Bounds on the spread of a π₁ hole in cis-hex-3-ene-1,5-diyne

cis-Hex-3-ene-1,5-diyne, C₆H₄, has the SMILES C#C/C=C\C#C, whose order numbers its heavy atoms. It is held planar, with these (y, z) in Å and their images under y → −y: C1 (2.23, −1.06), C2 (1.50, −0.10), C3 (0.68, 1.06), H on C1 (2.86, −1.92). The other hydrogens lie on the outer bisectors, with C–H = 1.09 Å. Ĥ is the Coulomb Hamiltonian of 6 π electrons (34 more are frozen) in 6 orbitals: π₁² π₂² π₃² of Hartree–Fock (RHF) in cc-pVDZ, and the 3 virtual π combinations closest to the STO-3G space. Its rounded integrals define a finite-basis problem, not the continuum one. Energies are in eV, with totals counted from E(RHF) = −229.400 Eh. The Fock levels are π₁ −13.38 (25% each on C3 and C4), π₂ −11.41 (26% each on C2 and C5), π₃ −8.82 (22% each on C3 and C4), π₄ 4.48 (30% each on C3 and C4), π₅ 10.21 (25% each on C2 and C5) and π₆ 12.62 (20% each on C2 and C5). Percentages are uncertified weights of orbitals on atoms and, below, of vectors in excitations i → a of the RHF determinant (only the largest are listed).

ψ is the lowest of 92 ¹A₁ states (in C₂v). An electron is suddenly removed from π₁. Bound the probability F(t) that the ion is left less than t above ψ, from k Lanczos steps on the normalized hole state. Their diagonal and off-diagonal elements a_k and b_k are fixed by its first 2k energy moments (ψ comes from an untimed, verified diagonalization). Bounds are rounded outwards. Widths are taken from the printed bounds; other table entries, intermediate steps and diagnostics use unrounded values.

The π₁ spin orbital has occupation 0.9767, and its hole spreads over 105 ²B₁ states with mean a₁ = 13.879, against Koopmans' 13.38. The variance, b₁² = 2.550², is 33% π₂ π₃ → π₄, 22% π₁ π₂ → π₄ and 18% π₁ π₃ → π₅. By Cantelli, F(10) ≤ 2.550²/(2.550² + 3.879²) ≈ 0.302 and F(22) ≥ 8.121²/(2.550² + 8.121²) ≈ 0.910.

With a₂ = 24.081 and b₂ = 7.072, the orthonormal polynomials at t = 16 are p₁ = 2.121/2.550 = 0.8318 and p₂ = (−8.081×0.8318 − 2.550)/7.072 = −1.3111. So a line at 16 can hold at most 1/(1 + 0.8318² + 1.3111²) ≈ 0.294. It does so when the Lanczos matrix is extended to 3×3 with the diagonal element 16 − 7.072×0.8318/(−1.3111) ≈ 20.5, which gives the rounded weights 0.6909 at 12.6, 0.2931 at 16 and 0.0160 at 29.8. By the Chebyshev–Markov–Stieltjes inequalities, its weight below t, without and with that line, encloses the true one: F(16) is in [0.690, 0.985]. No gap is needed.

The chain goes on with (a, b) = (28.7, 7.8), (36.5, 10.7), …, and 32 steps take 3 ms. The table bounds F(t), and its last row the most that any cell of a fine partition of the energy axis can hold:
t | k = 1 | k = 2 | k = 4 | k = 8 | k = 16 | k = 32
10 | [0, 0.302] | [0, 0.096] | [0, 0.007] | [0, 0.001] | [0, 0.001] | [0, 0.001]
12 | [0, 0.649] | [0, 0.426] | [0, 0.115] | [0, 0.004] | [0, 0.001] | [0, 0.001]
13 | [0, 0.894] | [0, 0.869] | [0, 0.867] | [0.080, 0.852] | [0.831, 0.849] | [0.848, 0.849]
14 | [0.002, 1] | [0.132, 0.976] | [0.610, 0.905] | [0.832, 0.854] | [0.848, 0.849] | [0.848, 0.849]
15 | [0.161, 1] | [0.492, 0.981] | [0.768, 0.919] | [0.842, 0.859] | [0.848, 0.849] | [0.848, 0.849]
16 | [0.408, 1] | [0.690, 0.985] | [0.813, 0.938] | [0.844, 0.872] | [0.848, 0.849] | [0.848, 0.849]
18 | [0.723, 1] | [0.839, 0.990] | [0.852, 0.985] | [0.861, 0.982] | [0.949, 0.976] | [0.975, 0.976]
22 | [0.910, 1] | [0.920, 0.999] | [0.956, 0.994] | [0.973, 0.988] | [0.975, 0.986] | [0.978, 0.985]
any one line | ≤ 1 | ≤ 0.97 | ≤ 0.88 | ≤ 0.86 | ≤ 0.85 | ≤ 0.85

Diagonalization (uncertified) finds the main lines 0.85 at 12.96 (80% π₁ hole), 0.014 at 17.31 (44% π₂ π₃ → π₄), 0.11 at 17.72 (56% π₂ π₃ → π₄) and 0.0066 at 21.97 (23% π₂ π₃ → π₆). By k = 32, at least 15% of the π₁ hole is provably outside its strongest line.

For each hole, the same bounds on F at a window's two ends bound the weight in it:
hole | occupation | a₁ | b₁ | k | heaviest Ritz line | window | weight in it
π₁ | 0.977 | 13.88 | 2.55 | 32 | 0.848 at 12.96 | 11 to 15 | [0.848, 0.849]
π₂ | 0.975 | 11.99 | 2.19 | 32 | 0.920 at 11.46 | 9 to 13 | [0.919, 0.920]
π₃ | 0.956 | 9.65 | 2.44 | 32 | 0.962 at 9.20 | 7 to 11 | [0.961, 0.962]